Pairing of 22 active electrons in shells of a spherical metal cluster: quasi-spin bounds

Above three frozen levels, the model keeps six levels (2s, 1f, 2p, 1g, 2d, 1h) at ε = 0, 1, 2.1, 2.8, 4.4, 4.9 (in model units), with room for Ω = 1, 7, 3, 9, 5, 11 time-reversed pairs. All 22 electrons are paired (seniority 0). With p_j pairs in level j, and S₊ = Σ S_j₊ creating a pair in any state,
H = 2 p₂ + 4.2 p₃ + 5.6 p₄ + 8.8 p₅ + 9.8 p₆ − G S₊S₋, G = 0.6.
Bound the lowest energy E in this sector.

Bounds are rounded outwards (lower ones down, upper ones up), and the terms that go into them to the safe side. Gaps come from the printed numbers, unless stated otherwise.

The levels are quasi-spins 1/2, 7/2, 3/2, 9/2, 5/2, 11/2, with S_j₊S_j₋ = p_j(Ω_j − p_j + 1). The Fermi sea p = (1, 7, 3, 0, 0, 0) gives E ≤ 26.6 − 0.6·(1·1 + 7·1 + 3·1) = 20. The total quasi-spin is ≤ 18, so its Casimir gives S₊S₋ ≤ 11·26 = 286 and E ≥ 26.6 − 0.6·286 = −145. The state φ that attains 286 fills each level to 11/36, and has energy (11/36)·228.8 − 171.6 ≤ −101.6.

Cauchy–Schwarz. With weights w = 0.06, 0.21, 0.1, 0.25, 0.12, 0.26 of sum 1, S₊S₋ ≤ Σ S_j₊S_j₋/w_j, so H ≥ Σ f_j(p_j) with convex f_j:
f₁ = −(0.6/0.06) p(2 − p), increments −10.0
f₂ = 2 p − (0.6/0.21) p(8 − p), increments −18.0, −12.3, −6.6, −0.9, 4.9, 10.6, 16.3
f₃ = 4.2 p − (0.6/0.1) p(4 − p), increments −13.8, −1.8, 10.2
f₄ = 5.6 p − (0.6/0.25) p(10 − p), increments −16.0, −11.2, −6.4, −1.6, …, 22.4
f₅ = 8.8 p − (0.6/0.12) p(6 − p), increments −16.2, −6.2, 3.8, 13.8, 23.8
f₆ = 9.8 p − (0.6/0.26) p(12 − p), increments −15.6, −11.0, −6.4, −1.7, …, 30.6
The 11 smallest increments end at −6.4 (next: −6.4) and give p = (1, 3, 1, 3, 1, 2), so E ≥ −10 − 36.86 − 13.8 − 33.6 − 16.2 − 26.56 ≥ −137.1.

Schur complement. The state φ draws 11 of 36 places without replacement, so its energy variance is (11·25/35)·[1806.8/36 − (228.8/36)²] ≤ 76.97. Orthogonal to φ the quasi-spin is ≤ 17, so S₊S₋ ≤ 10·25 and H ≥ 26.6 − 0.6·250 = −123.4. With φ's energy rounded down, the lower root of (−101.69 − E)(−123.4 − E) = 76.97 gives E ≥ −126.6.

Two-level pieces. Write H as a sum of five pieces, each with one step of the spectrum and a share of G, so that E is at least the sum of their minima. With q pairs above level k, a piece is tridiagonal in q, for two quasi-spins that Perron–Frobenius makes maximal.
k | piece | quasi-spins | q | lowest ≥
1 | 2 q − 0.048 S₊S₋ | 1/2, 35/2 | 10 to 11 | 7.09
2 | 2.2 q − 0.15 S₊S₋ | 4, 14 | 3 to 11 | −25.40
3 | 1.4 q − 0.102 S₊S₋ | 11/2, 25/2 | 0 to 11 | −19.42
4 | 3.2 q − 0.234 S₊S₋ | 10, 8 | 0 to 11 | −53.59
5 | 1 q − 0.066 S₊S₋ | 25/2, 11/2 | 0 to 11 | −16.17
Piece 1 has diagonal (7.472, 8.8) and off-diagonal −0.048·(√275). Shifted by −7.09, its pivots are 0.382, 0.051 > 0.
Summing all five, E ≥ −107.49.

Barta. No off-diagonal element of H is positive, so E is at least the least local energy Hψ/ψ of any ψ > 0. With the amplitude Π x_j^p_j on each placement of the 11 pairs, Hψ/ψ = Σ 2ε_j p_j − G[11 + (Σ p_j/x_j)(Σ (Ω_j − p_j) x_j)]. For x = 1, 0.907, 0.812, 0.754, 0.656, 0.631, the five lowest of the 1,580 fillings p and the highest are
(1, 7, 0, 3, 0, 0): 30.8 − 0.6·(11 + 12.6966·17.181) ≥ −106.69
(0, 0, 0, 9, 2, 0): 68 − 0.6·(11 + 14.9852·18.694) ≥ −106.68
(1, 7, 1, 2, 0, 0): 29.4 − 0.6·(11 + 12.6018·17.123) ≥ −106.67
(1, 0, 1, 9, 0, 0): 54.6 − 0.6·(11 + 14.1679·18.194) ≥ −106.67
(1, 7, 2, 1, 0, 0): 28 − 0.6·(11 + 12.50707·17.065) ≥ −106.66
(0, 5, 0, 0, 0, 6): 68.8 − 0.6·(11 + 15.0214·18.471) ≥ −104.28
So E ≥ −106.69.

The projected BCS state (S₁₊ + 0.9 S₂₊ + 0.81 S₃₊ + 0.76 S₄₊ + 0.66 S₅₊ + 0.63 S₆₊)¹¹|0⟩/11! has a squared norm of about 1001457, the t¹¹ coefficient of (1 + t) (1 + 0.81 t)⁷ (1 + 0.6561 t)³ (1 + 0.5776 t)⁹ (1 + 0.4356 t)⁵ (1 + 0.3969 t)¹¹. It has ⟨p⟩ ≈ 0.448, 2.77, 1.03, 2.84, 1.28, 2.63 and, from unrounded values, Σ 2ε_j⟨p_j⟩ ≤ 62.8173 and ⟨S₊S₋⟩ ≥ 280.1941, so E ≤ 62.8173 − 0.6·280.1941 ≤ −105.299. Barta's least and greatest local energies Hψ/ψ for a converged ψ > 0 (1,580 components, 60 ms) give −105.302 ≤ E ≤ −105.301, with ⟨p⟩ ≈ 0.449, 2.79, 1.04, 2.84, 1.27, 2.62. That upper bound is a gain of 125.301 on the sea, of which this projected state misses 0.0016%.

The column G = 0.6 gives the gap from each lower bound above to −105.301, as a share of that gain. The other two use their own gains, and retuned, unrounded bounds.
method | G = 0.15 | G = 0.6 | G = 2.4 | time
Casimir | 242% | 32% | 6.9% | <1 ms
Cauchy–Schwarz | 68% | 25% | 19% | 0.1 s
Schur | 213% | 17% | 0.13% | <1 ms
two-level pieces | 41% | 1.7% | 0.086% | 0.1 s
Barta | 29% | 1.1% | 0.053% | 70 ms